Two-mode Dicke model of 20 qubits with a direct dipole coupling

N = 20 qubits with Pauli matrices X, Y, Z couple to two untruncated modes through q = a + a†, q′ = b + b† and y = ΣXᵢ/√N. In units of a's quantum,
H = a†a + 4b†b + 2ΣZᵢ + 0.25qy + 0.4q′y − 0.25y².
Enclose the ground energy E over all spin sectors, and ⟨q²⟩.

Bounds and percentage ranges are rounded outwards (lower ends down, upper ends up). Gaps and percentage errors come from the printed numbers.

With |A|² = A†A, a†a = |a − a†|²/4 + q²/4 − 1/2, so the commuting coordinates x = (q, q′, y) have the potential xᵀKx/4, with K = [1, 0, 0.5; 0, 4, 0.8; 0.5, 0.8, −1]. The qubits' splitting is Δ = 4. If their total spin were an oscillator (Holstein–Primakoff), the squared frequencies would be the eigenvalues of diag(1, 4, 4)(K + diag(0, 0, 4)), so z³ − 29z² + 208.76z − 165.76 = 0 and z ≈ 0.904, 10.3, 17.8. The unrounded roots estimate E as (Σ√z − 9)/2 − 40 ≈ −40.310503. A product state with ⟨X⟩ = 0, and each mode in its best Gaussian state, gives E ≤ −40.250000. Ritz's method on 19866 permutation-symmetric states about it gives E ≤ −40.308555, a gain of C ≈ 0.0586.

From below, subtract |A|²/4 for one operator A on each mode and each qubit, as if the ground state were a Gaussian in x.
For a: A = (a − a†) + 0.973q − 0.01q′ + 0.114y. Its commutator leaves (0.973 − 1)/2 = −0.0135.
For b: A = 2(b − b†) − 0.02q + 1.988q′ + 0.216y. Its commutator leaves (3.976 − 4)/2 = −0.012.
For a qubit: A = −icY + 2.016(X − y/√20) + (0.227q + 0.215q′ + 1.733y)/√20. Its own X has the weight 2.016 + (1.733 − 2.016)/20 = 2.00185, so c = 4/2.00185 ≈ 1.9981517 makes the commutator supply 2Z. In the sum over the group, Σ(X − y/√N)² = N − y² and its cross terms cancel, so the group costs 20(c² + 2.016²)/4 ≤ 40.284332.
Let W's rows be the linear forms in x that end each A. What is left of K is
K + diag(0, 0, 2.016²) − WᵀW = [0.001342, 0.000685, 0.000007; 0.000685, 0.001531, −0.000863; 0.000007, −0.000863, 0.001315].
That is positive semidefinite, with the nonzero pivots 0.0013, 0.0012, 6.8e-4, so E ≥ −0.0135 − 0.012 − 40.284332 = −40.309832.

With more digits, and with parts of W left out:
restriction | lower bound | gap/C | time
no x in the modes' A (adiabatic) | −42.767 | 42 | 20 ms
W diagonal | −41.038 | 12 | 20 ms
no q or q′ in the qubits' A | −40.388 | 1.4 | 20 ms
no y in the modes' A | −40.342 | 0.57 | 20 ms
no restriction | −40.308634 | 0.0013 | 10 ms
The oscillator estimate is too low by 3.1% to 3.4% of C.

Re-optimized squares give H + 0.01q² ≥ −40.298309 and H − 0.01q² ≥ −40.319187. Subtracting E ≤ −40.308555 and dividing shows 1.0246 ≤ ⟨q²⟩ ≤ 1.0632 in the ground state, where a's vacuum has 1.

With one thing changed, and C taken afresh in each row:
change | product state's energy (⟨X⟩ = 0) | oscillator estimate | E | gap/C
mode–qubit couplings × 0.25 | −40.250000 | −40.270513 | [−40.269317, −40.269303] | 7.3e-4
× 0.5 | −40.250000 | −40.278276 | [−40.276961, −40.276940] | 7.8e-4
× 0.75 | −40.250000 | −40.291467 | [−40.289937, −40.289899] | 9.5e-4
× 1.5 | −40.25000 | −40.36917 | [−40.36600, −40.36566] | 0.0029
× 2 | −40.2500 | −40.4662 | [−40.4596, −40.4582] | 0.0067
each N × 4 | −160.250000 | −160.310503 | [−160.310033, −160.310006] | 4.5e-4
each N × 20 | −800.2500000 | −800.3105029 | [−800.3104129, −800.3104030] | 1.6e-4